Ising model on the centred rectangular lattice: how to share the energy among clusters

The infinite centred rectangular lattice consists of the integer points (x, y) with x + y even, with metric R² = x² + 2y². Each site has a spin σ = ±1, and H = Σ J σᵢσⱼ, counting each pair once, with couplings labelled by symmetry class.

class | R² | example | pairs per site
1 | 3 | (0,0) to (1,1) | 2
2 | 4 | (0,0) to (2,0) | 1
3 | 8 | (0,0) to (0,2) | 1
4 | 11 | (0,0) to (3,1) | 2

Bound the ground-state energy per site, E₀, for (J₁, J₂, J₃, J₄) = (4, 3, 1, −1), (5, 1, 2, −5) and (6, 5, 2, 1).

With spatial averages C = ⟨σᵢσⱼ⟩, the energy per site is E = 2J₁C₁ + J₂C₂ + J₃C₃ + 2J₄C₄. If a cluster's energy ε averages to E over its symmetry images, then E₀ ≥ min ε. Equal shares divide each coefficient by the number of such terms in the cluster. Optimized shares, from a linear program, move weight between terms that are congruent under the lattice's symmetries. Consistent marginals also allow differences of congruent products that are not in H, which average to zero too. Every bound is checked exactly on all states. The clusters need not be nested, and a site's letter also stands for its value.

sites | cluster | terms in C₁, C₂, C₃, C₄ | states up to symmetry
4 | a (0,0), b (1,1), c (3,1), d (0,2) | 2, 1, 1, 2 | 12
6 | a (1,−1), b (−2,0), c (0,0), d (2,0), e (4,0), f (1,1) | 4, 3, 1, 4 | 30
7 | a (0,0), b (2,0), c (−1,1), d (1,1), e (3,1), f (0,2), g (2,2) | 8, 4, 2, 4 | 48
10 | a (−2,0), b (0,0), c (2,0), d (−3,1), e (−1,1), f (1,1), g (3,1), k (−2,2), l (0,2), m (2,2) | 12, 7, 3, 8 | 312
12 | a (0,−2), b (2,−2), c (−1,−1), d (1,−1), e (3,−1), f (0,0), g (2,0), k (−1,1), l (1,1), m (3,1), o (0,2), p (2,2) | 16, 7, 7, 8 | 1104

The 6-site cluster can be checked by hand. The table below lists its states up to symmetry and a flip of all spins, with their sums of the terms in C₁, C₂, C₃, C₄, and their energies.
For (4, 3, 1, −1), equal shares for (C₁, C₂, C₃, C₄) are (2, 1, 1, −1/2), which gives ε₁ ≥ −10. Adding −(5/4)(bc + de) + (5/2)cd, which averages to 0, gives ε₁′ ≥ −5.
For (5, 1, 2, −5), equal shares are (5/2, 1/3, 2, −5/2), which gives ε₂ ≥ −55/3. Adding −(5/3)(bc + de) + (10/3)cd, which averages to 0, gives ε₂′ ≥ −35/3.
For (6, 5, 2, 1), equal shares are (3, 5/3, 2, 1/2), which gives ε₃ ≥ −29/3. Adding −(2/3)(bc + de) + (4/3)cd, which averages to 0, gives ε₃′ ≥ −7.

abcdef | sums of its terms | 2ε₁ | 2ε₁′ | 6ε₂ | 3ε₂′ | 6ε₃ | ε₃′
++++++ | 4, 3, 1, 4 | 20 | 20 | 18 | 9 | 126 | 21
+++++− | 0, 3, −1, 0 | 4 | 4 | −6 | −3 | 18 | 3
++++−+ | 4, 1, 1, 0 | 20 | 25 | 74 | 47 | 94 | 17
++++−− | 0, 1, −1, 0 | 0 | 5 | −10 | 5 | −2 | 1
+++−++ | 0, −1, 1, 4 | −4 | −9 | −50 | −35 | 14 | 1
+++−+− | 0, −1, −1, 0 | −4 | −9 | −14 | −17 | −22 | −5
+++−−+ | 0, 1, 1, 0 | 4 | −6 | 14 | −13 | 22 | 1
+++−−− | 0, 1, −1, 0 | 0 | −10 | −10 | −25 | −2 | −3
++−+−+ | 0, −3, 1, 0 | −4 | −4 | 6 | 3 | −18 | −3
++−+−− | 0, −3, −1, 0 | −8 | −8 | −18 | −9 | −42 | −7
++−−++ | −4, −1, 1, 4 | −20 | −10 | −110 | −35 | −58 | −7
++−−+− | 0, −1, −1, 0 | −4 | 6 | −14 | 13 | −22 | −1
++−−−+ | −4, 1, 1, 0 | −12 | −7 | −46 | −13 | −50 | −7
+−++−+ | 4, −1, 1, −4 | 20 | 30 | 130 | 85 | 62 | 13
+−+−−+ | 0, −1, 1, −4 | 4 | −1 | 70 | 25 | −10 | −3
+−−−−+ | −4, 3, 1, −4 | −4 | −4 | 18 | 9 | −42 | −7

For (4, 3, 1, −1), take σ = −1 only where 3x − y ≡ 0, 2 mod 8 (4-site cell). Its moments (C₁, C₂, C₃, C₄) are (−1/2, 0, 0, 1/2), so E₀ ≤ −5. The table gives a lowest state of each cluster under equal shares, and its lower bounds. Gaps, in brackets, are relative to the ordering energy (a uniformly random configuration’s energy minus this one’s), 5. Consistent marginals gain nothing over optimized shares on these clusters. An entry “same” repeats the bound to its left.

sites | lowest state | equal | optimized
4 | +−++ | −12 (140%) | same
6 | ++−−++ | −10 (100%) | −5
7 | +−−+++− | −13/2 (30%) | −5
10 | +−+−++−+−+ | −122/21 (16%) | −5
12 | +−−+++−−−++− | −46/7 (31%) | −5

So E₀ = −5. On 6 sites equal shares pick ++−−++, which, averaged over the cluster's symmetries, gives ⟨cd⟩ = 1 but ⟨bc⟩ = −1, although these are congruent.

For (5, 1, 2, −5), take σ = +1 only where x ≡ 0 mod 3 (3-site cell). Its moments are (−1/3, −1/3, 1, 1), so E₀ ≤ −35/3. Gaps, in brackets, are relative to the ordering energy, 35/3. Consistent marginals gain nothing over optimized shares on these clusters.

sites | lowest state | equal | optimized
4 | +−++ | −19 (63%) | same
6 | ++−−++ | −55/3 (57%) | −35/3
7 | +−−+++− | −27/2 (16%) | −35/3
10 | +−+−++−+−+ | −253/21 (3.3%) | −35/3
12 | +−−+++−−−++− | −14 (20%) | −35/3

So E₀ = −35/3.

For (6, 5, 2, 1), take σ = −1 only where x ≡ 0 mod 2 (2-site cell). Its moments are (−1, 1, 1, −1), so E₀ ≤ −7. Gaps, in brackets, are relative to the ordering energy, 7. Consistent marginals gain nothing over optimized shares on these clusters.

sites | lowest state | equal | optimized
4 | +−++ | −13 (86%) | same
6 | ++−−++ | −29/3 (38%) | −7
7 | ++−−−++ | −7 | same
10 | +++−−−−+++ | −7 | same
12 | ++−−−++−−−++ | −7 | same

So E₀ = −7.

The linear programs for the two largest clusters took 0.1 s on 10 sites and 0.4 s on 12 sites.